A Delsarte–Yudin test of an eigenspace embedding of the block graph of a Steiner system S(2, 4, 25) with all antipodes as a ground state of 1/r² on S²³

N = 100 classical particles lie on the unit sphere in ℝ²⁴, and r is the chord between two. The energy E sums 1/r² over all 4950 pairs, and E₀ is its minimum. The candidate is the vertices of the block graph of a Steiner system S(2, 4, 25), which is distance-regular with intersection array {28, 12; 1, 16}, projected on the eigenspace 3 of its adjacency matrix and normalized, together with their negatives.

Bounds are rounded outwards (lower ones down, upper ones up). Unlike other decimals, differences from a bound (also as percentages) use its printed value, and shares of the slack are rounded so that they add up.

A vertex has 28, 21 others at graph distances 1, 2. The eigenvalue equation for the inner products t_i at distance i reads 28t₁ = 3, 1 + 15t₁ + 12t₂ = 3t₁, so they are 3/28, −4/21. Their squares sum to 25/12 over all vertices, which confirms the dimension 50/(25/12) = 24. The negatives repeat each count with the opposite sign.

With t = x·y = 1 − r²/2, a pair has f(t) = 1/(2 − 2t). The zonal polynomials of S²³ are P₁ = t, P₂ = (24t² − 1)/23, P₃ = (26t³ − 3t)/23, P₄ = (728t⁴ − 156t² + 3)/575, … Decimals are calculated from unrounded values, and then rounded.
t | partners n | f | P₂ | P₃ | P₄
−1 | 1 | 1/4 | 1 | −1 | 1
−4/21 | 21 | 21/50 | −19/3381 | 3628/213003 | −1891/639009
−3/28 | 28 | 14/31 | −71/2254 | 3177/252448 | 573/252448
3/28 | 28 | 14/25 | −71/2254 | −3177/252448 | 573/252448
4/21 | 21 | 21/34 | −19/3381 | −3628/213003 | −1891/639009
So E/N = ½ Σ n f = 106171/4216. The candidate's structure factors S_k = 1 + Σ n P_k are S₁ = 0, S₂ = 0, S₃ = 0, S₄ = 4975/2484, so it's a 3-design. Any configuration's S_k are sums of squares, and for h = Σ c_k P_k,
2E/N = 100c₀ − h(1) + Σ n (f − h) + Σ_(k≥1) c_k S_k.
A bound needs h ≤ f and c₁, c₂, … ≥ 0.

In an ideal 3-design, the 99 partners would have Σt = −1, Σt² = 19/6, Σt³ = −1. Gauss quadrature puts them at the roots of 450t² + 138t − 13, that is at −0.3822, 0.0756, with weights 18.53, 80.47. Let h touch f nearby. The divided differences of f at −3/8, −3/8, 1/10, 1/10 are
order 0: 4/11, 4/11, 5/9, 5/9
order 1: 32/121, 40/99, 50/81
order 2: 320/1089, 400/891
order 3: 3200/9801
Newton's products expand as
t + 3/8 = 3/8 + P₁
(t + 3/8)² = 35/192 + (3/4) P₁ + (23/24) P₂
(t + 3/8)²(t − 1/10) = 5/384 + (753/4160) P₁ + (299/480) P₂ + (23/26) P₃
So h = 15308/29403 + (23102/42471) P₁ + (14260/29403) P₂ + (36800/127413) P₃. The slack f − h = (3200/9801)(t + 3/8)²(t − 1/10)²/(1 − t) is nonnegative on [−1, 1). Hence E₀/N ≥ (100c₀ − h(1))/2 = (100 × 15308/29403 − 182/99)/2, and
25.1121 ≤ E₀/N ≤ 25.1829.

These bounds differ by 0.0708, which is 9.5% of the 0.746 saved over random positions. Of the slack, 54.5% comes from t = −1, 11.7% from t = −4/21, 18.0% from t = −3/28, 0.1% from t = 3/28 and 15.7% from t = 4/21. The candidate is not a ground state: numerical descent reaches a verified E/N ≤ 25.1357, which is below the candidate's E/N by 0.0472, or 67% of the gap. So 25.1121 ≤ E₀/N ≤ 25.1357.

Lower degrees give 24.50 (degree 1, contacts at −0.01) and 24.90 (degree 2, contacts at −1, 0.022).